BC¹⁰⁺ at a bond length of 0.2: finding a lower bound with a short, complete proof

An electron moves around two fixed nuclei on the z axis: A, of charge 6, at z = −0.1, and B, of charge 5, at z = 0.1. Its distances are a from A and b from B. E is the ground-state energy. In atomic units, without the constant Coulomb energy between A and B,
  H = −∇²/2 + V, with V = −6/a − 5/b.
A large variational calculation gives a computed E, which guides the searches but is not used in the proofs. The task is to prove a lower bound without a basis set, and to find an upper bound.

Use the prolate spheroidal coordinates λ = 5(a + b) and μ = 5(a − b), and let p = λ² − μ², so that λ ≥ 1, −1 ≤ μ ≤ 1 and V = 10μ/p − 110λ/p. The lowest state is unique and has no nodes, so it is a function of λ and μ. With Δ = ∇²,
  |∇λ|² = 100(λ² − 1)/p, |∇μ|² = 100(1 − μ²)/p, ∇λ·∇μ = 0, Δλ = 200λ/p, Δμ = −200μ/p.

The local energy of φ = exp(−S) is
  W = Hφ/φ = V + ΔS/2 − |∇S|²/2.
For any state ψ of this form, integration by parts gives ⟨ψ|H − W|ψ⟩ = ∫|∇ψ − ψ∇φ/φ|²/2 ≥ 0, so E ≥ inf W (Barta's inequality). Here S must be finite inside the region. It may have cusps, but no kink across a surface, which would add a delta function to W. To be checked by hand, the proof must be short, so allow at most 15 terms in the numerator of W minus a constant, as one fraction in λ and μ. Limits are for ε → 0⁺. Proved bounds are rounded outwards, the window comes from the printed bounds, and its percentage is rounded up.

A beam search adds simple terms to S one at a time, within that limit, with constants sized from the variational calculation. At each step it keeps up to three forms of S, judged by their gap to the computed E and the length of the numerator, and in all it tries about 80. The steps below retrace the winning form, and show in hindsight that all but the last fall short of the final bound. Each new term is compared with others that are picked afterwards, from those that do clearly worse, or from the best few of those that are too long for the search.

Start with S = αλ + βμ, for which
  W = −50α²(λ² − 1)/p − 50β²(1 − μ²)/p + 10(10α − 11)λ/p + 10(1 − 10β)μ/p.
A search over simple configurations finds a few that bound inf W from above.
  At λ = 1, μ = ε − 1 (at A), εW tends to C₁ = 50α + 50β − 60, which must not be negative.
  At λ = 2, μ = 1 (on the axis, 0.10 from B), W is W₁ = −50α² + 200α/3 − 100β/3 − 70.
So inf W ≤ W₁ + 2C₁/3 = −50α² + 100α − 110 = −60 − 50(α − 1)². Whatever the coefficients, that is at most −60.

Some candidates for a term γf, with all the coefficients optimized (computed):
  f | terms in the numerator | best γ | inf W
  μ² | 7 | −0.15 | −44.0
  μ²/(0.5 + μ²) | 21 | −0.22 | −54.0
  μ⁴/λ² | 15 | −0.19 | −52.5
  ln(1 + λ) | 8 | no gain (meaning under about 1% of what is left to gain)
The winning form has f = μ², for which Δf = 200(1 − 3μ²)/p, so that S = αλ + βμ + γμ² and
  W = 100γ(1 − μ²)/p − 50α²(λ² − 1)/p + 10(10α − 11)λ/p + 10(1 − 10β)μ/p − 200γμ²/p − 50(1 − μ²)(β + 2γμ)²/p.
A search over simple configurations finds a few that bound inf W from above.
  At λ = 2, μ = −2/3 (0.13 from A), W is W₁ = −675α²/16 − 125β²/16 + 125βγ/6 − 125γ²/9 + 225α/4 + 75β/4 − 75γ/8 − 255/4.
  At λ = 1.5, μ = 0 (in the midplane), W is W₂ = −250α²/9 − 200β²/9 + 200α/3 + 400γ/9 − 220/3.
  At λ = 1.5, μ = 1 (on the axis, 0.050 from B), W is W₃ = −50α² + 120α − 80β − 160γ − 124.
So inf W ≤ 7W₁/12 + W₂/3 + W₃/12 = −65725α²/1728 − 20675β²/1728 + 875βγ/72 − 875γ²/108 + 9365α/144 + 205β/48 − 3445γ/864 − 10363/144, which is concave. Whatever the coefficients, that is at most −43.61.

Some candidates for a term δf, with all the coefficients optimized (computed):
  f | terms in the numerator | best δ | inf W
  ln(10 + λ²) | 19 | 0.29 | −43.12
  ln(λ² + μ²) | 25 | −0.025 | −43.56
  μ⁵ | 12 | −0.0047 | −43.88
  ln(λ) | 9 | −0.068 | −43.17
  ln(2 − μ) | 13 | 0.093 | −43.92
  λμ | 11 | no gain
Another candidate within the limit, ln(1 + λ), does better at this step. But the winning form has f = ln(λ), for which Δf = 100(1/λ² + 1)/p, so that S = αλ + βμ + γμ² + δ ln(λ) and
  W = −50δ(λ² − 1)/(λ²p) + 100γ(1 − μ²)/p + 100δ/p + 10(10α − 11)λ/p + 10(1 − 10β)μ/p − 200γμ²/p − 50(δ/λ + α)²(λ² − 1)/p − 50(1 − μ²)(β + 2γμ)²/p.
A search over simple configurations finds a few that bound inf W from above.
  At λ = 2, μ = −0.5 (0.15 from A), W is W₁ = −40α² − 40αδ − 10β² + 20βγ − 10γ² − 10δ² + 160α/3 + 40β/3 + 20γ/3 + 50δ/3 − 60.
  At λ = 1, μ = −0.5 (between A and B, 0.050 from A), W is W₂ = −50β² + 100βγ − 50γ² + 400α/3 + 200β/3 + 100γ/3 + 400δ/3 − 460/3.
  At λ = 2, μ = 1 (on the axis, 0.10 from B), W is W₃ = −50α² − 50αδ − 25δ²/2 + 200α/3 − 100β/3 − 200γ/3 + 125δ/6 − 70.
So inf W ≤ 65W₁/108 + 5W₂/36 + 7W₃/27 = −1000α²/27 − 1000αδ/27 − 350β²/27 + 700βγ/27 − 350γ²/27 − 250δ²/27 + 5500α/81 + 700β/81 − 700γ/81 + 2750δ/81 − 680/9 = −6965/162 − 125(12α + 6δ − 11)²/486 − 350(3β − 3γ − 1)²/243. Whatever the coefficients, that is at most −42.99.

Some candidates for a term ηf, with all the coefficients optimized (computed):
  f | terms in the numerator | best η | inf W
  μ⁴ | 12 | 0.00078 | −43.16
  1/(3 − μ) | 29 | −0.34 | −43.10
  μ³ | 11 | −0.0066 | −43.02
  μ⁵ | 14 | −0.0045 | −43.07
  ln(2 + μ) | 19 | −0.12 | −42.94
Another candidate within the limit, ln(1 + λ), does better at this step. But the winning form has f = μ³, for which Δf = 600(μ − 2μ³)/p, so that S = αλ + βμ + γμ² + δ ln(λ) + ημ³ and
  W = −50δ(λ² − 1)/(λ²p) + 100γ(1 − μ²)/p + 100δ/p + 10(10α − 11)λ/p + 10(1 − 10β)μ/p + 300ημ(1 − μ²)/p − 200γμ²/p − 300ημ³/p − 50(δ/λ + α)²(λ² − 1)/p − 50(1 − μ²)(β + 2γμ + 3ημ²)²/p.
A search over simple configurations finds a few that bound inf W from above.
  At λ = 2, μ = −2/3 (0.13 from A), W is W₁ = −675α²/16 − 675αδ/16 − 125β²/16 + 125βγ/6 − 125βη/6 − 125γ²/9 + 250γη/9 − 675δ²/64 − 125η²/9 + 225α/4 + 75β/4 − 75γ/8 + 1125δ/64 − 25η/4 − 255/4.
  At λ = 1, μ = 0 (between A and B, in the midplane), W is W₂ = −50β² + 100α + 100γ + 100δ − 110.
  At λ = 1, μ = 2/3 (between A and B, 0.033 from B), W is W₃ = −50β² − 400βγ/3 − 400βη/3 − 800γ²/9 − 1600γη/9 − 800η²/9 + 180α − 120β − 60γ + 180δ + 40η − 186.
  At λ = 3, μ = −1 (on the axis, 0.20 from A), W is W₄ = −50α² − 100αδ/3 − 50δ²/9 + 75α/2 + 25β/2 − 25γ + 125δ/18 + 75η/2 − 85/2.
  At λ = 2, μ = 0 (in the midplane), W is W₅ = −75α²/2 − 75αδ/2 − 25β²/2 − 75δ²/8 + 50α + 25γ + 125δ/8 − 55.
So inf W ≤ 3W₁/5 + W₂/50 + 2W₃/25 + 2W₄/25 + 11W₅/50 = −601α²/16 − 1739αδ/48 − 199β²/16 + 11βγ/6 − 139βη/6 − 139γ²/9 + 22γη/9 − 5089δ²/576 − 139η²/9 + 1283α/20 + 53β/20 − 197γ/40 + 89107δ/2880 + 49η/20 − 7083/100, which is concave. Whatever the coefficients, that is at most −42.93.

Some candidates for a term ζf, with all the coefficients optimized (computed):
  f | terms in the numerator | best ζ | inf W
  μ⁴ | 13 | 0.0038 | −42.89
  1/λ² | 14 | −0.012 | −42.87
  ln(2 − μ²) | 23 | −0.015 | −42.93
  μ⁵ | 14 | −0.0021 | −43.01
  ln(1.5 − μ) | 21 | −0.039 | −42.94
  λ² | 13 | no gain
The winning form has f = 1/λ², for which Δf = 200(1/λ² − 3/λ⁴)/p, so that S = αλ + βμ + γμ² + δ ln(λ) + ημ³ + ζ/λ².
The optimum has α ≈ 0.909, β ≈ 0.114, γ ≈ −0.144, δ ≈ −0.102, η ≈ −0.00652 and ζ ≈ −0.0115. To leave room to round the coefficients, aim for E ≥ −42.9.

Round the coefficients to fractions one at a time, optimizing the rest again. Repeat with larger denominators, and keep the shortest proof found. With S = 0.91λ + 0.115μ − 0.144μ² − 0.104 ln(λ) − 0.006μ³ − 0.012/λ²,
  p(V + 42.9) = 42.9λ² − 110λ + 10μ − 42.9μ²
  pΔS/2 = 3.6/λ⁴ − 6.4/λ² − 5.2 + 91λ − 14.4 − 13.3μ + 43.2μ² + 3.6μ³
  p|∇S|²/2 = 50(0.024/λ³ − 0.104/λ + 0.91)²(λ² − 1) + 50(1 − μ²)(0.115 − 0.288μ − 0.018μ²)²
The variables separate, as p(W + 42.9) = F + G with
  F = 3.6/λ⁴ − 6.4/λ² − 5.2 − 19λ + 42.9λ² − 50(0.024/λ³ − 0.104/λ + 0.91)²(λ² − 1)
  G = −14.4 − 3.3μ + 0.3μ² + 3.6μ³ − 50(1 − μ²)(0.115 − 0.288μ − 0.018μ²)²
Numerically, F is lowest near λ = 1.19, at 15.646, and G near μ = 0.61, at −15.627. As p > 0, it is enough to prove F ≥ 15.64 and G ≥ −15.64.
Clearing the denominators of F,
  N = 5000λ⁶(F − 15.64) = 144 + 16608λ² + 10920λ³ − 28048λ⁴ − 58240λ⁵ + 100121λ⁶ − 47680λ⁷ + 7475λ⁸
Put λ = 1 + w, with w ≥ 0. Then
  N = 1300 − 10650w + 8515w² + 68548w³ + 37017w⁴ − 40194w⁵ − 24339w⁶ + 12120w⁷ + 7475w⁸
Rounding each coefficient down gives N ≥ 10Q, where
  Q = 130 − 1070w + 851w² + 6850w³ + 3700w⁴ − 4020w⁵ − 2440w⁶ + 1210w⁷ + 747w⁸
    Its terms come closest to cancelling near w = 0.19, so try simple squares, including some that are small there, and choose among them by linear programming:
    = 20w⁴(25 + 35w + 8w²)(3 − 2w)² + 3w(17 + 14w)(3 − 17w + 10w²)²/2 + 130(1 − 5w)² + w/2 + 13w² + 185w³/2 + 541w⁴ + 270w⁵ + 420w⁶ + 330w⁷ + 107w⁸
Clearing the denominators of G,
  M = 20000(15.64 + G) = 11575 + 240μ − 59579μ² − 4608μ³ + 78480μ⁴ + 10368μ⁵ + 324μ⁶
Put μ = 2v − 1, with 0 ≤ v ≤ 1. Then
  M = 24800 − 316900v + 1305220v² − 1770624v³ + 504000v⁴ + 269568v⁵ + 20736v⁶
    Its terms come closest to cancelling near v = 0.8, so try simple squares, including some that are small there, and choose among them by linear programming:
    = (12 − 79v + 80v²)²(162 + 43v) + 1000(1 − 6v + 5v²)²(1 − v³) + 300(1 − 6v + 5v²)²(1 − v²) + 10v²(2 − 3v²)²(35 + 169v) + (1 − v)⁴(1335 + 2616v + 32580v² + 78148v³)/8 + 41/8 + v/2 + v²/4 + v⁴/8 + 175v⁶/2 + 43v⁷/2
In the final forms, every term is a product of squares and of factors that are nonnegative in the allowed ranges, so W ≥ −42.9 everywhere, and E ≥ −42.9.

For an upper bound, try ψ = P exp(−S), with S = αλ and P a polynomial. With the parameters optimized (computed), a constant polynomial gives −42.289.
For one more term in it, 10 candidates are tried. The best, and a few of those that do clearly worse, would give:
  μ⁴: −42.459
  μ²: −42.508
  λμ²: −42.467
  λ: −42.298
Keep μ².
The other nine are tried for the next term, and are listed in the same way:
  μ³: −42.585
  λ²μ²: −42.508
  μ: −42.670
Keep μ.

Take S = 6λ/7 and P = 24 + 4μ² − 3μ. By the variational principle E ≤ ⟨WP² + |∇P|²/2⟩/⟨P²⟩, where ⟨X⟩ is the mean of X with weight exp(−2S). Here
  W = V + ΔS/2 − |∇S|²/2 = 10(180 − 119λ + 49μ − 180λ²)/(49p)
  P² = 576 − 144μ + 201μ² − 24μ³ + 16μ⁴
  |∇P|²/2 = 50(9 − 48μ + 55μ² + 48μ³ − 64μ⁴)/p
The volume element is proportional to λ² − μ², with μ from −1 to 1 and λ from 1 to ∞. Every integrand is then a polynomial times exp(−kλ), and the integrals Aₙ of λⁿ exp(−kλ) obey Aₙ = A₀ + nAₙ₋₁/k.
With the exact means, ⟨P²⟩ ≈ 638.608 and ⟨WP² + |∇P|²/2⟩ ≈ −27248.0, which proves E ≤ −42.667.

Together, −42.9 ≤ E ≤ −42.667, a window of 0.233. The continuum starts at 0, so the state is bound, and the window is at most 0.55% of its binding energy.